Choosing N-representability conditions beyond P, Q and G: the valence electrons of SeH at 2.70 Å

SeH, with its nuclei 2.70 Å apart along z. We keep 7 electrons in 9 localized ROHF/def2-TZVP orbitals of the doublet, and freeze the other 28. Filled in the mean field: 1 = s(Se), 2 = px(Se), 3 = σ(Se–H). Half filled: 4 = py(Se). Empty: 5 = σ*(Se–H), 6 = outer px(Se), 7 = outer dxy(Se), 8 = outer sd(Se), 9 = outer dxz(Se). Outer orbitals lie beyond the valence shells.

H = Σ h_pq E_pq + ½ Σ (pq|rs)(E_pq E_rs − δ_qr E_ps), where E_pq = a_p†a_q + b_p†b_q, and a and b annihilate up and down electrons. Our bounds are for this finite model, defined by these rounded integrals, with h_pq = h_qp, (pq|rs) = (qp|rs) = (rs|pq) and all others zero. Repulsion integrals under 15 were replaced by their mean field. All energies are in millihartree.
h11 = −3046, h22 = −2486, h33 = −2123, h44 = −2509, h55 = −2068, h66 = −1576, h77 = −1897, h88 = −1828, h99 = −1910, h13 = −87, h15 = −59, h18 = −118, h26 = −399, h29 = −67, h35 = −425, h38 = 122, h58 = 30, h69 = 1
(11|11) = 489, (11|22) = 432, (11|33) = 296, (11|44) = 437, (11|55) = 314, (11|66) = 334, (11|77) = 436, (11|88) = 418, (11|99) = 430, (22|22) = 423, (22|33) = 274, (22|44) = 380, (22|55) = 285, (22|66) = 326, (22|77) = 409, (22|88) = 374, (22|99) = 405, (33|33) = 366, (33|44) = 277, (33|55) = 373, (33|66) = 234, (33|77) = 272, (33|88) = 272, (33|99) = 296, (44|44) = 437, (44|55) = 287, (44|66) = 304, (44|77) = 414, (44|88) = 400, (44|99) = 373, (55|55) = 402, (55|66) = 239, (55|77) = 283, (55|88) = 282, (55|99) = 305, (66|66) = 281, (66|77) = 319, (66|88) = 300, (66|99) = 314, (77|77) = 433, (77|88) = 385, (77|99) = 389, (88|88) = 392, (88|99) = 374, (99|99) = 424
(12|12) = 95, (13|13) = 38, (14|14) = 96, (15|15) = 49, (16|16) = 28, (17|17) = 42, (18|18) = 42, (19|19) = 41, (24|24) = 24, (26|26) = 53, (27|27) = 70, (28|28) = 32, (29|29) = 70, (35|35) = 150, (38|38) = 16, (39|39) = 33, (47|47) = 69, (48|48) = 71, (58|58) = 15, (59|59) = 36, (67|67) = 18, (79|79) = 20, (89|89) = 24
(11|18) = 39, (11|26) = 104, (11|35) = 117, (11|38) = −20, (22|26) = 84, (22|35) = 93, (22|38) = −19, (33|13) = 26, (33|15) = 30, (33|26) = 35, (33|29) = 34, (33|35) = −45, (33|38) = −28, (33|58) = −22, (44|18) = 61, (44|26) = 79, (44|35) = 95, (44|38) = −18, (55|13) = 15, (55|15) = 20, (55|26) = 43, (55|29) = 22, (55|35) = −60, (55|38) = −20, (55|58) = −18, (66|26) = 46, (66|35) = 60, (77|18) = 37, (77|26) = 83, (77|35) = 92, (77|38) = −18, (88|18) = 39, (88|26) = 69, (88|35) = 90, (88|38) = −15, (99|26) = 77, (99|35) = 101, (99|38) = −22
(12|16) = 42, (12|28) = −39, (12|39) = 46, (12|47) = 70, (12|59) = 50, (12|68) = 17, (13|15) = 43, (13|29) = 45, (13|38) = −16, (13|58) = −15, (14|27) = 71, (14|48) = 73, (14|67) = 27, (15|29) = 50, (15|38) = −17, (15|58) = −17, (16|39) = 17, (16|47) = 30, (16|59) = 20, (17|24) = 32, (18|26) = 16, (19|23) = 20, (19|25) = 22, (19|89) = −25, (26|35) = 32, (27|48) = 44, (27|67) = 22, (28|39) = −24, (28|47) = −19, (28|59) = −25, (29|38) = −23, (29|58) = −23, (39|47) = 33, (39|59) = 33, (47|59) = 35, (47|68) = 17, (48|67) = 20

How cheaply can we bound the energy E of the lowest doublet to within 2? The variational 2-RDM (two-electron reduced density matrix) lower bound, or bootstrap, is a semidefinite program. Its unknowns are the one- and two-body moments (expectation values), and it minimizes ⟨H⟩ under conditions that the true state meets. The moments that it finds, the minimizer, need not be those of any state. They can be taken real, and averaged over spin rotations and the changes of orbitals' signs that leave H unchanged. For an open shell, averaging over rotations makes the program smaller but the bound weaker. We start with the sum rules ⟨N⟩ = 7, ⟨E_pq N⟩ = 7⟨E_pq⟩ and ⟨S²⟩ = ¾, and with ⟨O†O⟩ ≥ 0 for every O that removes two electrons (the P condition), adds two (Q) or moves one (G). At each step we try further conditions, going on to larger ones, up to a limit, if none gains much. We shortlist them by their results, and from that list keep the cheapest that meets the target, or else the cheapest that gains at least nine tenths as much as the best.

For orbital 1, say, n1 = E11, m1 = 2 − n1, q1 = n1 − 1, S1 is its spin, and z1, s1 and d1 project on zero, single and double occupation. A configuration lists the number of electrons in each orbital. The upper bound comes from a truncated configuration-interaction (CI) trial state, here multireference CISD (up to two electrons moved from 222100000, 220120000 or 122100010), at −10844.18. Its main configurations, with their weights rounded down, are 222100000 79.6%, 220120000 16.8%, 122100010 0.41%, 112110001 0.37%, 112200100 0.35%, 121120000 0.24%. We build several such states with the help of full CI, which is affordable here, and pick one with a small error. Full CI also guides the search, by showing how much is left to gain. Numbers are computed in floating point unless they are called proved. Proved bounds are rounded outwards. Unproved energies and gains can be off by 1 in their last digit, as we round them so that they add up. Working uses the printed numbers, an expectation value given without working uses the unrounded moments, and a 0 may be a small number rounded.

Step 1. P, Q and G give −10881.17, which leaves a gap of 36.99. We show a few of the moments, rounded, in units of 10⁻³. We mostly pick ones that differ a lot from the trial state's, or that a test below depends on.
moment | meaning | trial state | minimizer
m2 | holes in px(Se) | 27 | 320
q4 | excess electrons in py(Se) | 1 | 197
s4 | py(Se) singly occupied | 992 | 797
z1 | s(Se) empty | 2 | 16
S1·S2 | spin correlation of s(Se) and px(Se) | −5 | −22
E53 | an electron from σ(Se–H) to σ*(Se–H) | −21 | 8
E21E74 | electrons from s(Se) to px(Se) and from py(Se) to outer dxy(Se) | −2 | −47
Against the trial state, the minimizer changes the terms of H that move no electrons by +43.0. Among the others, it saves most on moving an electron from σ(Se–H) to σ*(Se–H) (−10.4), then two electrons from s(Se) and py(Se) to px(Se) and outer dxy(Se) (−7.7), then an electron from s(Se) to outer sd(Se) (−6.5).

Erdahl's T1 condition is ⟨O†O + OO†⟩ ≥ 0 for any sum O of products of three annihilators. The three-body terms cancel. T2 is like T1, but for products of a creator followed by two annihilators. The negative eigenvalues of the whole T1 matrix, over spin orbitals, add up to −533 in those units, with most weight on products of the orbitals 129 (10%), 127 (9%), 359 (9%) and 128 (7%). Those of T2 add up to −2921, led by 1†35 (3%), 1†12 (2%), 3†34 (2%) and 1†14 (2%).

To find the numbered tests, we scan thousands of simple inequalities at the minimizer, and pick a few that it breaks, favouring short ones with a large estimated gain.

(1) An odd number of electrons in px(Se) leaves a net spin. With Y = m2 − 1 and T = 2 S1 + S2, Y + 2Tz is odd, so its square is at least 1, and averaging over rotations gives 3Y² + 4T² ≥ 3.
⟨Y²⟩ = ⟨1 − m2 + 2 z2⟩ = 1000 − 320 + 2(10) = 700
⟨T²⟩ = ⟨3 s1 + ¾ s2 + 4 S1·S2⟩ = 3(7) + ¾(300) + 4(−22) = 158
⟨3Y² + 4T² − 3⟩ = 3(700) + 4(158) − 3000 = −268, which is impossible. The trial state gives 155. Mixing in 268/423 ≈ 63% of the trial state would repair it, so alone it can close at most that much of the gap.

(2) Let T = S1 + S2 + S6, the spin of s(Se), px(Se) and outer px(Se), and X = s2 − s1 − s6. If just 2 is singly occupied, X = 1 and a spin is left over, so T² ≥ ¾. Otherwise X ≤ 0. So T² ≥ ¾X.
⟨T² − ¾X⟩ = ⟨(3/2) s1 + (3/2) s6 + 2 S1·S2 + 2 S1·S6 + 2 S2·S6⟩ = (3/2)(7) + (3/2)(1) + 2(−22) + 2(−1) + 2(−2) = −38, which is impossible. The trial state gives 19.5. So alone it can close at most 38/57.5 ≈ 66% of the gap.

Braces limit O to some orbitals. Three sets in braces give the orbitals for each of O's three factors. Doublet or quartet limits O to that spin. We can ask that a few orbitals have a positive reduced density matrix, with only the electron numbers and spins that the other orbitals can complete. Its higher moments are new unknowns, shared with any other condition on those orbitals.
A condition's cost is its number of Lagrange multipliers: one for an equation or inequality, and r(r + 1)/2 for each spin block with r rows, which makes 10044 for P, Q and G. Its least eigenvalue is that of its matrix at the current minimizer, in the moments' units, with a row for each distinct product of operators. Its gain is the rise in the bound when we add it and solve again. A density matrix has a row for each allowed state. Higher moments are chosen to make the least eigenvalue as large as possible, even where kept conditions share them.
To search for good orbitals for a type of condition, we estimate the gains of many choices, solve with up to three of the most promising, and list the best. Other candidates may just take the orbitals of a numbered test. In all we solve with 17 conditions, and list 11.
condition | cost | least eigenvalue | gain
(2) alone | 1 | – | 1.69
(1) alone | 1 | – | 1.45
(1) for every choice of orbitals | 72 | – | 2.68
density matrix of {1,2,6} | 105 | −0.68 | 2.47
doublet T2 on {1,5}†{3,5}{1,3,5} | 136 | −8.5 | 0.82
quartet T2 on {1,7,8}†{1,4,8}{2,4,7,8} | 378 | −12 | 4.21
T2 on {1,3,8}†{1,8}{2,4} | 378 | −12 | 2.91
density matrices of all pairs | 540 | −4.3 | 2.89
T1 on {1,2,4,6,7,8} | 2695 | −9.4 | 2.53
T1 on {2,4,9}{1,2,3,4,9}{1,2,5,7,8} | 4944 | −11 | 3.53
quartet T2 on {1,7,8,9}†{2,4,5,7,9}{1,3,4,5,7,8,9} | 5050 | −13 | 7.53
We keep quartet T2 on {1,7,8,9}†{2,4,5,7,9}{1,3,4,5,7,8,9}, and the gap falls to 29.46.

Step 2.
moment | meaning | trial state | minimizer
d6 | outer px(Se) doubly occupied | 2 | 4
m2 | holes in px(Se) | 27 | 288
q4 | excess electrons in py(Se) | 1 | 206
z1 | s(Se) empty | 2 | 10
E53 | an electron from σ(Se–H) to σ*(Se–H) | −21 | −8

The negative eigenvalues of T1 add up to −341, led by 345 (10%), 359 (6%), 235 (6%) and 447 (4%). Those of T2 add up to −1603, led by 3†34 (3%), 3†23 (3%), 3†35 (3%) and 1†35 (3%).

(3) An odd number of electrons in px(Se) leaves a net spin. With Y = m2 − 1 and T = 2 S1 + S2 + 2 S6, Y + 2Tz is odd, so 3Y² + 4T² ≥ 3.
⟨Y²⟩ = ⟨1 − m2 + 2 z2⟩ = 1000 − 288 + 2(8) = 728
⟨T²⟩ = ⟨3 s1 + ¾ s2 + 3 s6 + 4 S1·S2 + 8 S1·S6 + 4 S2·S6⟩ = 3(19) + ¾(273) + 3(3) + 4(−11) + 8(−4) + 4(−3) ≈ 183
⟨3Y² + 4T² − 3⟩ = 3(728) + 4(183) − 3000 = −84, which is impossible. The trial state gives 145. So alone it can close at most 84/229 ≈ 37% of the gap.

(4) W = 3 S1·S6 + 2 S2·S6 vanishes unless outer px(Se) has an unpaired electron. If only orbital 1 has one too, W ≥ −9/4, and if only 2 has, W ≥ −3/2. If both have, W is 5/4 in the quartet and −5/4 ± ½√7 in the doublets. So, rounding down, W ≥ −(21/8) s6.
⟨(21/8) s6 + 3 S1·S6 + 2 S2·S6⟩ = (21/8)(3) + 3(−4) + 2(−3) ≈ −10.1, which is impossible. The trial state gives 2.1. So alone it can close at most 10.1/12.2 ≈ 83% of the gap.

T2′ extends T2 by letting each of its two squares add its own single annihilators, on any of the same orbitals, to O. Three-positivity is ⟨O†O⟩ ≥ 0 for every O with terms of degree one and three, with the three-body moments as new unknowns.
We solve with 17 conditions, and list 12. From a long list like this one we also drop some at random, but never the best of all.
condition | cost | least eigenvalue | gain
(4) alone | 1 | – | 0.28
(3) alone | 1 | – | 0.16
density matrix of {1,2,6} | 105 | −0.22 | 1.08
quartet T2 on {1,7,8}†{1,4,8}{2,4,7,8} | 378 | 0.14 | 0.00
density matrices of all pairs | 540 | −5.0 | 0.24
density matrix of {1,2,6,8} | 944 | −0.10 | 2.11
quartet T2 on {1,2,3,6,8,9}†{1,3,5,6,9}{2,3,5,6,9} | 4095 | −5.9 | 2.31
T2′ on {1,3,5,6,7,8}†{1,2}{1,2,3,4,6,7} | 10801 | −14 | 2.22
quartet T2 on {1,2,3,5,6,8,9} | 10878 | −9.0 | 3.93
three-positivity on {1,2,4,7,8} | 21330 | −9.1 | 7.76
T2 on {1,3,5,6,9}†{1,2,3,5,8}{1,2,3,5,6,8,9} | 30475 | −20 | 4.21
all of T1 | 32490 | −12 | 5.38
The last addition has cut the gain of quartet T2 on {1,7,8}†{1,4,8}{2,4,7,8} from 4.21 to 0.00. We keep three-positivity on {1,2,4,7,8}, and the gap falls to 21.70.

Step 3.
moment | meaning | trial state | minimizer
d6 | outer px(Se) doubly occupied | 2 | 4
m2 | holes in px(Se) | 27 | 177
q4 | excess electrons in py(Se) | 1 | 93
S1·S6 | spin correlation of s(Se) and outer px(Se) | −1 | −3
E53 | an electron from σ(Se–H) to σ*(Se–H) | −21 | −5

The negative eigenvalues of T1 add up to −229, led by 359 (10%), 345 (6%), 235 (6%) and 129 (5%). Those of T2 add up to −1374, led by 3†34 (6%), 3†35 (5%), 1†35 (3%) and 5†35 (3%).

(5) The spin of outer px(Se) can't pair fully with s(Se), px(Se) and outer sd(Se) at once. They have spin j ≤ 3/2, and its product with a spin ½ is at least −(j + 1)/2. So S6·(S1 + S2 + S8) ≥ −(5/4) s6.
⟨(5/4) s6 + S1·S6 + S2·S6 + S6·S8⟩ = (5/4)(3) + (−3) + (−3) + (−1) = −3.25, which is impossible. The trial state gives 1.2. So alone it can close at most 3.25/4.45 ≈ 73% of the gap.

We solve with 8 conditions, and list 7.
condition | cost | least eigenvalue | gain
(5) alone | 1 | – | 0.23
density matrices of {1,2,3,6} and {1,3,5,8} | 1888 | −0.17 | 2.78
T1 on {1,2,3,5,6,8,9} | 6958 | −8.3 | 1.53
quartet T2 on {1,2,4,5,6,7,8,9}†{1,3,4,5,6,8,9}{2,3,4,5,6,8,9} | 25200 | −5.7 | 3.08
T2 on {1,2,6,8,9}†{1,2,3,5,9}{2,3,5,6,8,9} | 29360 | −7.1 | 3.87
doublet T2 on {1,3,5,6,8,9}†{1,2,3,5,8}{1,3,5,6,9} | 30381 | −16 | 3.69
all of T1 | 32490 | −10 | 2.98
We keep T2 on {1,2,6,8,9}†{1,2,3,5,9}{2,3,5,6,8,9}, and the gap falls to 17.83.

Step 4.
moment | meaning | trial state | minimizer
m2 | holes in px(Se) | 27 | 166
q4 | excess electrons in py(Se) | 1 | 93
m1n9 | holes in s(Se) times electrons in outer dxz(Se) | 6 | 22
m2n9 | holes in px(Se) times electrons in outer dxz(Se) | 16 | 30
E53 | an electron from σ(Se–H) to σ*(Se–H) | −21 | −8
Against the trial state, the minimizer changes the terms of H that move no electrons by +26.1. Among the others, it saves most on moving an electron from σ(Se–H) to σ*(Se–H) (−8.7), then an electron from s(Se) to outer sd(Se) (−3.9), then two electrons from σ(Se–H) and py(Se) to outer dxy(Se) and outer dxz(Se) (−2.9).

The negative eigenvalues of T1 add up to −100, led by 345 (17%), 129 (13%), 126 (8%) and 229 (8%). Those of T2 add up to −662, led by 3†34 (10%), 3†35 (7%), 5†35 (4%) and 1†14 (3%).

(6) An odd number of electrons in s(Se), px(Se), outer px(Se) and outer dxz(Se) leaves a net spin. With Y = m1 + m2 − n6 − n9 − 1 and T = S1 + S2 + S6 + S9, Y + 2Tz is odd, so 3Y² + 4T² ≥ 3.
⟨Y²⟩ = ⟨1 − m1 − m2 + 3 n6 + 3 n9 + 2 z1 + 2 z2 + 2 d6 + 2 d9 + 2 m1m2 − 2 m1n6 − 2 m1n9 − 2 m2n6 − 2 m2n9 + 2 n6n9⟩ = 1000 − 32 − 166 + 3(9) + 3(18) + 2(7) + 2(9) + 2(3) + 2(5) + 2(26) − 2(12) − 2(22) − 2(16) − 2(30) + 2(1) = 825
⟨T²⟩ = ⟨¾ s1 + ¾ s2 + ¾ s6 + ¾ s9 + 2 S1·S2 + 2 S1·S6 + 2 S1·S9 + 2 S2·S6 + 2 S2·S9 + 2 S6·S9⟩ = ¾(19) + ¾(149) + ¾(4) + ¾(9) + 2(−7) + 2(−2) + 2(2) + 2(−1) + 2(−3) + 2(0) ≈ 114
⟨3Y² + 4T² − 3⟩ = 3(825) + 4(114) − 3000 = −69, which is impossible. The trial state gives 33. So alone it can close at most 69/102 ≈ 68% of the gap.

We solve with 7 conditions, and list 6.
condition | cost | least eigenvalue | gain
(6) alone | 1 | – | 0.20
density matrix of {1,2,6,9} | 944 | −0.02 | 0.41
density matrix of {1,3,5,8} | 944 | −0.13 | 0.98
density matrices of {1,2,3,5} and {1,3,5,8} | 1888 | −0.20 | 1.18
doublet T2 on {1,3,5,6,8,9}†{1,2,3,5,8}{1,3,5,6,9} | 30381 | −7.2 | 1.20
all of T1 | 32490 | −5.6 | 1.52
We keep all of T1, and the gap falls to 16.31.

Step 5.
moment | meaning | trial state | minimizer
m2 | holes in px(Se) | 27 | 172
q4 | excess electrons in py(Se) | 1 | 96
s4 | py(Se) singly occupied | 992 | 895
E53 | an electron from σ(Se–H) to σ*(Se–H) | −21 | −7
E81 | an electron from s(Se) to outer sd(Se) | 3 | 2

The negative eigenvalues of T2 add up to −351, led by 3†35 (9%), 3†34 (6%), 5†35 (4%) and 3†15 (3%).

We solve with 4 conditions, and list 3.
condition | cost | least eigenvalue | gain
density matrix of {1,3,5,8} | 944 | −0.10 | 0.57
three-positivity on {1,2,3,5,9} | 21330 | −4.9 | 1.91
T2 on {1,2,3,5,6,8,9} | 69874 | −7.9 | 2.24
We keep T2 on {1,2,3,5,6,8,9}, and the gap falls to 14.07.

In one more step we solve with 2 conditions, but the one that we would keep narrows the gap by only 8%. We stop without it.

These five additions cost 158104, and fall short of the target. Leaving out each addition in turn would lose 0.00, 4.82, 0.00, 0.45 and 2.24. For comparison, P, Q and G would leave 27.73 with all of T1 at a cost of 32490, or 2.51 with all of T2′ at a cost of 332028.

For the member of the multiplet with Sz = S, which S₊ annihilates, instead of the average over rotations, P, Q and G alone would cost 29151 and leave an energy gap of 27.80.

For the conditions that we kept, the Lagrange multipliers write H as a constant plus terms with nonnegative expectation values (a sum-of-squares certificate, too long to print). Rounding them and the trial state, checking in exact arithmetic and rounding the result outwards proves −10858.25 ≤ E ≤ −10844.17.
Evaluating the certificate in the trial state shows where the remaining gap is, rounded so as to add up: 0.69 in P, 0.20 in Q, 4.04 in G, 0.04 in quartet T2 on {1,7,8,9}†{2,4,5,7,9}{1,3,4,5,7,8,9}, 2.64 in three-positivity on {1,2,4,7,8}, 1.26 in all of T1 and 5.20 in T2 on {1,2,3,5,6,8,9}. The other condition has under 0.01. Full CI gives −10844.84, so 0.66 of the gap is the trial state's own error.